Lowest energy at 4 flux quanta per cell in a rectangular lattice with plane group pg

A spinless charge in the infinite plane has H = (−i∇ − A)² + V, with

V = 0.1 C₁ + 0.2 C₂ + 0.1 C₃
C₁ = cos x
C₂ = sin x sin y
C₃ = sin 2x cos y

The coordinates are the phases bᵢ·r of the cell's reciprocal basis, so ∇² = ∂x² + 1.5∂y², with energies in units of ħ²b₁²/2m. Reciprocal vectors G = (h, j) have integer entries, and |G|² = h² + 1.5j². Lengths are in units of 1/b₁. The field B = curl A is uniform, and B times the cell's area is 2π × 4. Bound the bottom E₀ of the spectrum.

Bounds are rounded outwards (lower ones down, upper ones up) unless marked ≈, and the factors exp(−X/2) and √(1 − exp(−X)) below are rounded up. Percentages come from the printed numbers.

The cell's area is 4π²/√1.5, so B ≈ 0.7796968, and without V the Landau levels are (2n + 1)B. Term by term V ≥ −(0.1×1 + 0.2×1 + 0.1×1) = −0.4, and subdividing the cell proves V ≥ v = −0.247. Hence E₀ ≥ B + v ≥ 0.532. By the diamagnetic inequality, E₀ is also at least its value with no field, which plane waves put above −0.010. To mix the two, let K = (−i∇ − A)² ≥ B and write H = 0.9K + (0.1K + V). The bracket is at least the bottom of −0.1∇² + V, which plane waves put above −0.071. So E₀ ≥ 0.9B − 0.071 ≥ 0.630, better than either.

Let P project on the lowest Landau level. It turns a wave exp(iG·r) into exp(−X/2) times a unitary, with X = |G|²/2B. These are the waves of V and V²:

wave | G² | sum of coefficients' sizes ≤ | X | exp(−X/2) ≤
C₁ | 1 | 1 | 0.6413 | 0.726
C₂ | 2.5 | 1 | 1.603 | 0.449
C₃ | 5.5 | 1 | 3.53 | 0.172
C₄ = sin x cos y | 2.5 | 1 | 1.603 | 0.449
C₅ = cos 2x | 4 | 1 | 2.565 | 0.278
C₆ = sin 2x sin y | 5.5 | 1 | 3.53 | 0.172
C₇ = cos 2y | 6 | 1 | 3.848 | 0.147
C₈ = cos x sin 2y | 7 | 1 | 4.49 | 0.106
C₉ = cos 2x cos 2y | 10 | 1 | 6.41 | 0.041
C₁₀ = sin 3x cos y | 10.5 | 1 | 6.73 | 0.035
C₁₁ = cos 3x sin 2y | 15 | 1 | 9.62 | 0.009
C₁₂ = cos 4x | 16 | 1 | 10.3 | 0.006
C₁₃ = cos 4x cos 2y | 22 | 1 | 14.1 | 0.001

So ‖PVP‖ ≤ 0.1×0.726 + 0.2×0.449 + 0.1×0.172 = 0.1796. Each wave leaks out of the level with amplitude √(1 − exp(−X)), so the squared coupling to higher levels is at most (0.1×0.689 + 0.2×0.894 + 0.1×0.986)² ≤ 0.1200. It's also at most ‖PV²P‖, and
V² = 0.0175 + 0.01 C₄ − 0.005 C₅ + 0.02 C₆ − 0.0075 C₇ + 0.01 C₈ + 0.01 C₉ + 0.01 C₁₀ − 0.01 C₁₁ − 0.0025 C₁₂ − 0.0025 C₁₃
makes that at most 0.0175 + 0.01×0.449 + 0.005×0.278 + 0.02×0.172 + 0.0075×0.147 + 0.01×0.106 + 0.01×0.041 + 0.01×0.035 + 0.01×0.009 + 0.0025×0.006 + 0.0025×0.001 ≤ 0.0299. The two blocks of H are at least B − 0.1796 ≥ 0.6000 and 3B + v ≥ 2.0920. The 2×2 matrix with that diagonal and squared coupling 0.0299 gives E₀ ≥ 0.580, which is no improvement. From above, the level's Gaussian state damps each wave by exp(−X). Centred at (5/6, 3/2)π, where C₁ ≈ −0.87, C₂ ≈ −0.50 and C₃ ≈ 0, it gives E₀ ≤ 0.714.

The unitaries for (1, 0) and (0, 1) commute up to exp(±2πi × 1/4), so they reduce to 4×4 clock and shift matrices, times phases exp(iθ₁) and exp(iθ₂). Now let P keep N levels. At each θ, Ritz's method gives an upper bound. Any E < (2N + 1)B + v is a lower one if no eigenvalue falls below it on subtracting [PV²P − (PVP)²]/[(2N + 1)B + v − E] (Schur). The best state's energy is stationary in θ, so a grid of half-spacing δ misses it by at most ½Σ|V(G)|(|h| + |j|)²δ² ≈ 0.900δ², an allowance that the lower bounds include.

N | (2N + 1)B + v | E₀ ≥ | E₀ ≤ | width/(B − E₀) | allowance for θ | time
1 | 2.09 | 0.6749 | 0.6818 | 6.9% | 0.00019 | 0.5 s
2 | 3.65 | 0.6782 | 0.6810 | 2.8% | 2.1×10⁻⁵ | 0.7 s
4 | 6.77 | 0.67908 | 0.67946 | 0.38% | 2.1×10⁻⁵ | 0.9 s
8 | 13.01 | 0.679139 | 0.679166 | 0.027% | 2.1×10⁻⁵ | 1.5 s

So 0.679139 ≤ E₀ ≤ 0.679166, and the lattice lowers the energy by between 0.100530 and 0.100558. The lowest level's upper bound alone finds 97% of the proved 0.100530. At other fields:

flux quanta | B | E₀ | B − E₀
0 | 0 | [−0.010, −0.009] | [0.009, 0.010]
2 | 0.3898 | [0.319, 0.320] | [0.069, 0.071]
4 | 0.7796968 | [0.679139, 0.679166] | [0.100530, 0.100558]
8 | 1.5594 | [1.424, 1.426] | [0.133, 0.136]